Energy bounds for the spin-½ Heisenberg–Ising chain with copper-mean bonds

An infinite chain has spins Sₙ of length ½ (ħ = 1). A bond of type A adds 0.75 Sₙ·Sₙ₊₁ to H, and one of type B adds SᶻₙSᶻₙ₊₁. The letters are those of the infinite word that A → ABB, B → A generates. Bound the ground-state energy per site, e.

Bounds are rounded outwards (lower ones down, upper ones up). Gaps come from the printed bounds.

The word begins ABBAAABBABBABBAAABBAAABB. The letter counts transform by [[1, 1], [2, 0]], with leading eigenvalue 2, so A and B have frequencies 1/2 and 1/2. Counting longer words in the substituted ones gives theirs likewise. Share each term equally among the windows of three spins that hold it. H is the sum of the windows' operators, so e is at least the mean of their lowest levels.

bonds | frequency | operator | lowest level
AA | 1/4 | 0.375 S₁·S₂ + 0.375 S₂·S₃ | −0.375
AB | 1/4 | 0.375 S₁·S₂ + 0.5 Sᶻ₂Sᶻ₃ | −(3 + 2√13)/32 ≈ −0.3191
BA | 1/4 | 0.5 Sᶻ₁Sᶻ₂ + 0.375 S₂·S₃ | −(3 + 2√13)/32 ≈ −0.3191
BB | 1/4 | 0.5 Sᶻ₁Sᶻ₂ + 0.5 Sᶻ₂Sᶻ₃ | −0.25

So e ≥ −0.3158.

On four spins equal shares give −0.3112. Shares may depend on the word, if they still add up along the chain. These optimized and rounded ones do better:

bonds | frequency | operator | lowest level
AAA | 1/8 | 0.2 S₁·S₂ + 0.35 S₂·S₃ + 0.2 S₃·S₄ | −(15 + 2√57)/80 ≈ −0.3762
AAB | 1/8 | 0.2 S₁·S₂ + 0.55 S₂·S₃ + Sᶻ₃Sᶻ₄ | −0.5661
ABB | 1/4 | 0 | 0
BAA | 1/8 | Sᶻ₁Sᶻ₂ + 0.55 S₂·S₃ + 0.2 S₃·S₄ | −0.5661
BAB | 1/8 | Sᶻ₁Sᶻ₂ + 0.75 S₂·S₃ + Sᶻ₃Sᶻ₄ | −0.8125
BBA | 1/4 | 0 | 0

So e ≥ −0.2902.

On five spins equal shares give −0.3023. These optimized and rounded ones do better:

bonds | frequency | operator | lowest level
AAAB | 1/8 | 0.15 S₁·S₂ + 0.35 S₂·S₃ + 0.6 S₃·S₄ + Sᶻ₄Sᶻ₅ | −0.7167
AABB | 1/8 | 0 | 0
ABBA | 1/4 | 0 | 0
BAAA | 1/8 | Sᶻ₁Sᶻ₂ + 0.6 S₂·S₃ + 0.4 S₃·S₄ + 0.15 S₄·S₅ | −0.7367
BABB | 1/8 | 0.5 Sᶻ₁Sᶻ₂ + 0.35 S₂·S₃ + 0.5 Sᶻ₃Sᶻ₄ | −(7 + 2√149)/80 ≈ −0.3927
BBAA | 1/8 | 0 | 0
BBAB | 1/8 | 0.5 Sᶻ₂Sᶻ₃ + 0.4 S₃·S₄ + 0.5 Sᶻ₄Sᶻ₅ | −(2 + √41)/20 ≈ −0.4202

So e ≥ −0.2833.

From above, cut the chain into blocks in symmetrized ground states, so that cut bonds average to zero. For example, open blocks have ground energies −0.563 for A, −0.250 for B, −1.212 for AAA, −0.945 for AAB, −0.888 for ABB and −0.813 for BAB. Optimized cuts give e ≤ −0.210 for blocks of up to 2 spins, −0.244 for 4, −0.257 for 6, −0.262 for 8, −0.266 for 10, −0.269 for 12 and −0.271 for 14. With up to six, the main blocks are BAAAB (38% of the spins), AAA (25%) and ABBAB (19%). After 10 substitutions A and B become blocks of 1365 and 683 spins that tile the chain with the frequencies of A and B. On them, matrix-product states of bond dimension 16 have energies of at most −386.392 and −193.196, so the mean energy over the mean length gives e ≤ −0.28300.

In the optimized lower bounds below, each window may pass to the next any operator on their common spins, which can beat the shares printed above. A gap is the distance to −0.28300, as a fraction of |e| ≈ 0.28300.

spins | words | equal shares | gap | optimized | gap | time
3 | 4 | −0.3158 | 12% | −0.3158 | 12% | 0.08 s
4 | 6 | −0.3112 | 10% | −0.2893 | 2.2% | 0.2 s
5 | 7 | −0.3023 | 6.8% | −0.28318 | 0.064% | 0.3 s
6 | 8 | −0.299 | 5.7% | −0.28318 | 0.064% | 0.7 s
7 | 10 | −0.296 | 4.6% | −0.28318 | 0.064% | 7 s

Hence −0.28318 ≤ e ≤ −0.28300. The lower bound comes from the optimized windows of five spins in this table, by a separate certificate that is not printed.